H₅⁴⁺ as an even chain of five: a lower bound from the local energy, built term by term

An electron moves around these fixed nuclei, with positions (x, y, z) in bohr:
  1: charge 1 at (0, 0, −3.6)
  2: charge 1 at (0, 0, −1.8)
  3: charge 1 at (0, 0, 0)
  4: charge 1 at (0, 0, 1.8)
  5: charge 1 at (0, 0, 3.6)
E is the ground-state energy. In atomic units, without the constant repulsion between the nuclei, H = −∇²/2 + V, where V is the sum over the nuclei of −(charge)/(distance from the nucleus). Write Δ for ∇².
A variational calculation with many Gaussians gives E ≈ −2.2287 (computed). The task is to prove a lower bound without a basis set.

Terms that are alike share a coefficient, and are written as sums:
  Σ is over all the nuclei
  Σ_A is over nuclei 1 and 5
  Σ_B is over nuclei 2 and 4
  Σ_C is over nucleus 3
  Σ_K is over the pairs (1, 2) and (5, 4), 1.8 apart
  Σ_L is over the pairs (2, 3) and (4, 3), 1.8 apart
Inside a sum, a is the electron's distance from the first nucleus and b from the second. So |∇a| = 1 and Δa = 2/a, and c = ∇a·∇b is the cosine of the angle between the directions to the two nuclei. Also r² = x² + y² + z².

The local energy of φ = exp(−S) is
  W = Hφ/φ = V + ΔS/2 − |∇S|²/2.
For any state ψ, integration by parts gives ⟨ψ|H − W|ψ⟩ = ∫|∇ψ − ψ∇φ/φ|²/2 ≥ 0, so E ≥ inf W (Barta's inequality). Here S must be finite inside the region. It may have cusps, but no kink across a surface, which would add a delta function to W. W is concave in the coefficients of S, so optimizing them is a convex problem with one constraint for each configuration, and only a few constraints are active. Adding a multiple of f to S changes W at the rate Δf/2 − ∇S·∇f. It can raise the best bound by at most its coefficient times the sum of these rates, weighted by the active constraints' Lagrange multipliers. Limits are for ε → 0⁺. Where W diverges, the constraint is that its leading coefficient is not negative, and the rates are those of that coefficient. The rates use the printed coefficients. Multipliers and optimized values are only computed. The multipliers add up to 1, apart from those where W diverges, and negligible ones are left out. “Proved” means that W ≥ the bound was verified for all configurations by interval arithmetic on boxes, with 1/r as a coordinate far away, and with each pole bounded through its coefficient. Proved bounds are rounded down, and the gaps and their percentages come from the bounds and E as printed.

Start with S = α Σ_A(a) + β Σ_B(a) + γ Σ_C(a), a product of orbitals on all the nuclei. W's poles at the nuclei must not be negative, so α ≥ 1, β ≥ 1 and γ ≥ 1. But far away all the ∇a are parallel, so |∇S|² tends to at least 25, and the best bound is only −25/2. S needs each cusp only near its own nucleus.

Each new term comes from a scan of simple ones, with additive constants sized from the variational calculation. Every candidate in turn is added, with all the coefficients roughly optimized, and one is picked by how close its bound comes to the computed E, with a penalty for a long formula. The other candidates shown are sampled afterwards, favouring those that gain, but leaving out any that beat it or nearly tie. Pairs of the candidates shown are tried too, though some may be skipped. A pair is kept only if it looks clearly better than those tried that include the term picked and have no tiny coefficient. The search also tries dropping a term that it added earlier, or changing any additive constant in it. These tries are reported only when they are adopted.

Round 1. About 180 candidates are tried for a term δf, including these:
  f = Σ_A(√(3 + a²)), Δf = Σ_A(3/√(3 + a²) − a²/((3 + a²)√(3 + a²))).
  f = Σ_A(ln(1 + a)), Δf = Σ_A(2/(a(1 + a)) − 1/(1 + a)²).
  f = Σ_K(b/(1 + a)), Δf = Σ_K(2/(b(1 + a)) − 2b/(a(1 + a)²) − 2c/(1 + a)² + 2b/(1 + a)³).
  f = Σ_C(1/(3 + a²)), Δf = Σ_C(8a²/(3 + a²)³ − 6/(3 + a²)²).
  f = ln(Σ(1/(5 + a)⁴)), for which, with m for the sum, ∇m = Σ((−4/(5 + a)⁵)∇a), Δm = Σ(20/(5 + a)⁶ − 8/(a(5 + a)⁵)) and Δf = Δm/m − |∇m|²/m².
  f = ln(Σ_A(exp(−a)) + Σ_B(exp(−a)) + 1.5 Σ_C(exp(−a))).
With all the coefficients optimized again:
  f | best δ | bound
  Σ_A(√(3 + a²)) | −6.1 | −3.15
  Σ_A(ln(1 + a)) | 5.7 | −3.48
  Σ_K(b/(1 + a)) | −0.98 | −6.62
  Σ_C(1/(3 + a²)) | no gain (meaning under about 1% of what is left to gain)
  ln(Σ(1/(5 + a)⁴)) | −2.4 | −2.39
  ln(Σ_A(exp(−a)) + Σ_B(exp(−a)) + 1.5 Σ_C(exp(−a))) | −1.3 | −2.28
Keep ln(Σ_A(exp(−a)) + Σ_B(exp(−a)) + 1.5 Σ_C(exp(−a))), so that S = α Σ_A(a) + β Σ_B(a) + γ Σ_C(a) + δ ln(Σ_A(exp(−a)) + Σ_B(exp(−a)) + 1.5 Σ_C(exp(−a))).
With δ = −1.3, γ = −0.03, β = 0.13 and α = 0.19, E ≥ −2.28 is proved, which leaves a gap of 0.051 to the computed E.
At the optimum, the active constraints are:
  (1) (0.71, 0, 1.74), 0.71 from nucleus 4: multiplier 0.96
  (2) (0, 0, 5), 1.4 from nucleus 5: multiplier 0.04
  (3) (ε, 0, 0), on nucleus 3: εW → γ − 0.796δ − 1 (to three digits), multiplier 0.15

Round 2. About 140 candidates are tried for a term ηf, including these:
  f = Σ_C(√(1 + a²)), Δf = Σ_C(3/√(1 + a²) − a²/((1 + a²)√(1 + a²))).
  f = Σ_L(ln(a² + b²)), Δf = Σ_L(12/(a² + b²) − 4a²/(a² + b²)² − 4b²/(a² + b²)² − 8abc/(a² + b²)²).
  f = Σ_K((a − b)³), Δf = Σ_K(−6a²/b + 30a + 6b²/a − 30b − 12ac + 12bc).
  f = Σ_K(ln(1 + ab)), Δf = Σ_K(2a/(b(1 + ab)) + 2b/(a(1 + ab)) + 2c/(1 + ab) − a²/(1 + ab)² − b²/(1 + ab)² − 2abc/(1 + ab)²).
  f = ln(3 + r²), Δf = 6/(3 + r²) − 4r²/(3 + r²)².
One more from the sample is left out, because its weighted sum of rates is unreliable.
With all the coefficients optimized again:
  f | rates at (1), (2), (3) | weighted sum | best η | bound
  Σ_C(√(1 + a²)) | −0.035, −1.7, 0 | −0.10 | −0.035 | −2.276
  Σ_L(ln(a² + b²)) | −0.28, −1.4, 0 | −0.32 | −0.017 | −2.274
  Σ_K((a − b)³) | 4.3, 3.6, 0 | 4.3 | 0.0081 | −2.257
  Σ_K(ln(1 + ab)) | −0.12, −1.8, 0 | −0.19 | −0.11 | −2.268
  ln(3 + r²) | −0.069, −0.64, 0 | −0.092 | −0.041 | −2.276
Keep Σ_K((a − b)³), so that S = α Σ_A(a) + β Σ_B(a) + γ Σ_C(a) + δ ln(Σ_A(exp(−a)) + Σ_B(exp(−a)) + 1.5 Σ_C(exp(−a))) + η Σ_K((a − b)³).
With η = 0.008, δ = −1.26, γ = 0, β = 0.21 and α = 0.09, E ≥ −2.259 is proved, which leaves a gap of 0.030.
At the optimum, the active constraints are:
  (1) (0.66, 0, 0), 0.66 from nucleus 3: multiplier 0.56
  (2) (0.95, 0, 2.01), 0.97 from nucleus 4: multiplier 0.44
  (3) (ε, 0, 1.8), on nucleus 4: εW → β − 0.692δ − 9.72η − 1 (to three digits), multiplier 0.18

Round 3. About 140 candidates are tried for a term ζf, including these:
  f = Σ_A(√(3 + a²)).
  f = Σ_A(a²/(3 + a)), Δf = Σ_A(6/(3 + a) − 6a/(3 + a)² + 2a²/(3 + a)³).
  f = ln(0.5 Σ_A(exp(−2a)) + Σ_B(exp(−2a)) + Σ_C(exp(−2a))).
  f = Σ_L((a − b)²/(a + b)²), Δf = Σ_L(4(a − b)/(a(a + b)²) − 4(a − b)/(b(a + b)²) + 4(1 − c)/(a + b)² − 4(a − b)²/(a(a + b)³) − 4(a − b)²/(b(a + b)³) + 12(1 + c)(a − b)²/(a + b)⁴).
  f = Σ_B(ln(0.3 + a²)), Δf = Σ_B(6/(0.3 + a²) − 4a²/(0.3 + a²)²).
One more from the sample is left out, because its weighted sum of rates is unreliable.
With all the coefficients optimized again:
  f | rates at (1), (2), (3) | weighted sum | best ζ | bound
  Σ_A(√(3 + a²)) | 0.16, −0.13, 0 | 0.032 | 0.27 | −2.2487
  Σ_A(a²/(3 + a)) | 0.17, −0.14, 0 | 0.034 | 0.20 | −2.2507
  ln(0.5 Σ_A(exp(−2a)) + Σ_B(exp(−2a)) + Σ_C(exp(−2a))) | −0.31, 0.77, −1.9 | −0.18 | −0.018 | −2.2539
  Σ_L((a − b)²/(a + b)²) | 0.61, 0.29, −2.2 | 0.073 | no gain
  Σ_B(ln(0.3 + a²)) | −0.18, −1.1, 0 | −0.58 | −0.011 | −2.2539
Keep Σ_A(√(3 + a²)), so that S = α Σ_A(a) + β Σ_B(a) + γ Σ_C(a) + δ ln(Σ_A(exp(−a)) + Σ_B(exp(−a)) + 1.5 Σ_C(exp(−a))) + η Σ_K((a − b)³) + ζ Σ_A(√(3 + a²)).
With ζ = 0.27, η = 0.009, δ = −1.29, γ = −0.02, β = 0.198 and α = −0.116, E ≥ −2.2492 is proved, which leaves a gap of 0.021.
At the optimum, the active constraints are:
  (1) (0.71, 0, 0), 0.71 from nucleus 3: multiplier 0.75
  (2) (0.58, 0, 2.27), 0.75 from nucleus 4: multiplier 0.21
  (3) (0, 0, 6.5), 2.9 from nucleus 5: multiplier 0.04
  (4) (ε, 0, 1.8), on nucleus 4: εW → β − 0.692δ − 9.72η − 1 (to three digits), multiplier 0.11

Round 4. About 120 candidates are tried for a term κf, including these:
  f = Σ_K(ln(a² + b²)), Δf = Σ_K(12/(a² + b²) − 4a²/(a² + b²)² − 4b²/(a² + b²)² − 8abc/(a² + b²)²).
  f = ln(Σ_A(exp(−2a)) + 0.5 Σ_B(exp(−2a)) + Σ_C(exp(−2a))).
  f = Σ_L(ln(a² + b²)).
  f = Σ_K((a − b)⁴), Δf = Σ_K(8(a − b)³/a − 8(a − b)³/b + 24(1 − c)(a − b)²).
  f = Σ_K(a/(a + b)), Δf = Σ_K(2/(a(a + b)) − 2(2 + c)/(a + b)² − 2a/(b(a + b)²) + 4a(1 + c)/(a + b)³).
  f = Σ_K((a − b)²), Δf = Σ_K(12 − 4a/b − 4b/a − 4c).
With all the coefficients optimized again:
  f | rates at (1), (2), (3), (4) | weighted sum | best κ | bound
  Σ_K(ln(a² + b²)) | −0.11, 1.0, −1.3, 0 | 0.076 | 0.0066 | −2.2482
  ln(Σ_A(exp(−2a)) + 0.5 Σ_B(exp(−2a)) + Σ_C(exp(−2a))) | −0.24, 0.41, 3.2, −1.8 | −0.16 | −0.0042 | −2.2482
  Σ_L(ln(a² + b²)) | 0.097, −0.92, −1.1, 0 | −0.16 | no gain
  Σ_K((a − b)⁴) | −0.56, 7.9, −3.6, −23 | −1.4 | −0.0044 | −2.2442
  Σ_K(a/(a + b)) | 0.024, 0.17, −0.041, −0.56 | −0.0095 | −0.044 | −2.2484
  Σ_K((a − b)²) | −0.22, 3.6, −0.55, −3.6 | 0.17 | 0.0046 | −2.2480
Keep Σ_K((a − b)⁴), so that S = α Σ_A(a) + β Σ_B(a) + γ Σ_C(a) + δ ln(Σ_A(exp(−a)) + Σ_B(exp(−a)) + 1.5 Σ_C(exp(−a))) + η Σ_K((a − b)³) + ζ Σ_A(√(3 + a²)) + κ Σ_K((a − b)⁴).
With κ = −0.005, ζ = 0.3, η = 0.022, δ = −1.264, γ = −0.005, β = 0.224 and α = −0.16, E ≥ −2.2448 is proved, which leaves a gap of 0.016.
At the optimum, the active constraints are:
  (1) (0.92, 0, 0), 0.92 from nucleus 3: multiplier 0.916
  (2) (0, 0, 2.5), 0.70 from nucleus 4: multiplier 0.07
  (3) (2.5, 0, 1.5), 2.5 from nucleus 4: multiplier 0.009
  (4) (0, 0, 1.83), 0.030 from nucleus 4: multiplier 0.005
  (5) (ε, 0, 0), on nucleus 3: εW → γ − 0.796δ − 1 (to three digits), multiplier 0.18
  (6) (ε, 0, 1.8), on nucleus 4: εW → β − 0.692δ − 9.72η − 23.3κ − 1 (to three digits), multiplier 0.0067

Round 5. About 120 candidates are tried for a term νf, including these:
  f = ln(Σ_A(exp(−0.8a)) + 2 Σ_B(exp(−0.8a)) + Σ_C(exp(−0.8a))).
  f = Σ_K(ab/(a + b)), Δf = Σ_K(2a/(b(a + b)) + 2b/(a(a + b)) + 2c/(a + b) − 2a(2 + c)/(a + b)² − 2b(2 + c)/(a + b)² + 4ab(1 + c)/(a + b)³).
  f = Σ_L(b/(3 + a)), Δf = Σ_L(2/(b(3 + a)) − 2b/(a(3 + a)²) − 2c/(3 + a)² + 2b/(3 + a)³).
  f = √(3 + r²), Δf = 3/√(3 + r²) − r²/((3 + r²)√(3 + r²)).
  f = ln(Σ(1/(0.5 + a²))), for which, with m for the sum, ∇m = Σ((−2a/(0.5 + a²)²)∇a), Δm = Σ(8a²/(0.5 + a²)³ − 6/(0.5 + a²)²) and Δf = Δm/m − |∇m|²/m².
  f = Σ_C(ln(3 + a)), Δf = Σ_C(2/(a(3 + a)) − 1/(3 + a)²).
With all the coefficients optimized again:
  f | rates at (1), (2), (3), (4), (5), (6) | weighted sum | best ν | bound
  ln(Σ_A(exp(−0.8a)) + 2 Σ_B(exp(−0.8a)) + Σ_C(exp(−0.8a))) | 0.265, −0.311, 0.906, −19.6, −0.388, −0.616 | 0.057 | 0.082 | −2.2393
  Σ_K(ab/(a + b)) | −0.097, −0.48, −0.97, 30, 0, 1.0 | 0.026 | 0.064 | −2.2434
  Σ_L(b/(3 + a)) | −0.073, −0.31, −0.23, −6.8, 0.42, −0.20 | −0.050 | −0.21 | −2.2381
  √(3 + r²) | 0.13, −0.40, −0.96, −0.44, 0, 0 | 0.080 | 0.064 | −2.2395
  ln(Σ(1/(0.5 + a²))) | 0.55, −0.27, 0.78, −4.4, 0, 0 | 0.47 | 0.014 | −2.2419
  Σ_C(ln(3 + a)) | −0.069, −0.12, −0.21, −0.17, 0.33, 0 | −0.015 | −0.38 | −2.2395
Keep Σ_L(b/(3 + a)), so that S = α Σ_A(a) + β Σ_B(a) + γ Σ_C(a) + δ ln(Σ_A(exp(−a)) + Σ_B(exp(−a)) + 1.5 Σ_C(exp(−a))) + η Σ_K((a − b)³) + ζ Σ_A(√(3 + a²)) + κ Σ_K((a − b)⁴) + ν Σ_L(b/(3 + a)).
With ν = −0.2, κ = −0.0063, ζ = 0.22, η = 0.025, δ = −1.225, γ = 0.114, β = 0.2161 and α = −0.1132, E ≥ −2.2385 is proved, which leaves a gap of 0.0098.
At the optimum, the active constraints are:
  (1) (0.68, 0, 0), 0.68 from nucleus 3: multiplier 0.55
  (2) (0.9, 0, 2.36), 1.1 from nucleus 4: multiplier 0.2
  (3) (0.4, 0, 1.76), 0.40 from nucleus 4: multiplier 0.13
  (4) (0.4, 0, 0.9), 0.98 from nuclei 3 and 4: multiplier 0.06
  (5) (1.5, 0, 6.3), 3.1 from nucleus 5: multiplier 0.04
  (6) (0, 0, 2.8), 0.80 from nucleus 5: multiplier 0.02

Round 6. About 110 candidates are tried for a term τf, including these:
  f = Σ_K(ab/(1 + a + b)), Δf = Σ_K(2a/(b(1 + a + b)) + 2b/(a(1 + a + b)) + 2c/(1 + a + b) − 2a(2 + c)/(1 + a + b)² − 2b(2 + c)/(1 + a + b)² + 4ab(1 + c)/(1 + a + b)³).
  f = Σ_A(ln(0.3 + a)), Δf = Σ_A(2/(a(0.3 + a)) − 1/(0.3 + a)²).
  f = 1/(0.3 + r²), Δf = 8r²/(0.3 + r²)³ − 6/(0.3 + r²)².
  f = Σ_K(b/(3 + a)), Δf = Σ_K(2/(b(3 + a)) − 2b/(a(3 + a)²) − 2c/(3 + a)² + 2b/(3 + a)³).
  f = 1/Σ(a), for which, with m for the sum, ∇m = Σ((1)∇a), Δm = Σ(2/a) and Δf = 2|∇m|²/m³ − Δm/m².
  f = Σ_L((a − b)⁴), Δf = Σ_L(8(a − b)³/a − 8(a − b)³/b + 24(1 − c)(a − b)²).
  f = Σ_C(ln(3 + a²)), Δf = Σ_C(6/(3 + a²) − 4a²/(3 + a²)²).
With all the coefficients optimized again:
  f | rates at (1), (2), (3), (4), (5), (6) | weighted sum | best τ | bound
  Σ_K(ab/(1 + a + b)) | 0.085, −0.48, 0.57, 0.48, −1.7, −0.043 | −0.015 | −0.14 | −2.2361
  Σ_A(ln(0.3 + a)) | −0.0344, 0.0313, 0.109, 0.0830, −0.688, 1.23 | 0.0036 | no gain
  1/(0.3 + r²) | 1.7, 0.14, 0.19, 0.61, 0.014, 0.068 | 1.0 | 0.0021 | −2.2364
  Σ_K(b/(3 + a)) | −0.00328, −0.145, 0.266, 0.133, −0.133, 0.0192 | 0.0068 | 0.29 | −2.2367
  1/Σ(a) | −0.00202, 0.0107, −0.00789, −0.0128, 0.00876, −0.00178 | −0.00045 | −3.3 | −2.2372
  Σ_L((a − b)⁴) | 21, 1.6, 1.9, −9.7, −0.76, −18 | 11 | 0.000098 | −2.2374
  Σ_C(ln(3 + a²)) | 0.33, −0.38, 0.029, 0.40, −0.52, −0.20 | 0.11 | 0.017 | −2.2368
Keep Σ_K(ab/(1 + a + b)), so that S = α Σ_A(a) + β Σ_B(a) + γ Σ_C(a) + δ ln(Σ_A(exp(−a)) + Σ_B(exp(−a)) + 1.5 Σ_C(exp(−a))) + η Σ_K((a − b)³) + ζ Σ_A(√(3 + a²)) + κ Σ_K((a − b)⁴) + ν Σ_L(b/(3 + a)) + τ Σ_K(ab/(1 + a + b)).
With τ = −0.14, ν = −0.23, κ = −0.0054, ζ = 0.26, η = 0.0192, δ = −1.233, γ = 0.1152, β = 0.258 and α = −0.129, E ≥ −2.2363 is proved, which leaves a gap of 0.0076.

In all, S = −0.129 Σ_A(a) + 0.258 Σ_B(a) + 0.1152 Σ_C(a) − 1.233 ln(Σ_A(exp(−a)) + Σ_B(exp(−a)) + 1.5 Σ_C(exp(−a))) + 0.0192 Σ_K((a − b)³) + 0.26 Σ_A(√(3 + a²)) − 0.0054 Σ_K((a − b)⁴) − 0.23 Σ_L(b/(3 + a)) − 0.14 Σ_K(ab/(1 + a + b))
gives E ≥ −2.2363. The gap is 0.34% of the binding energy, −E.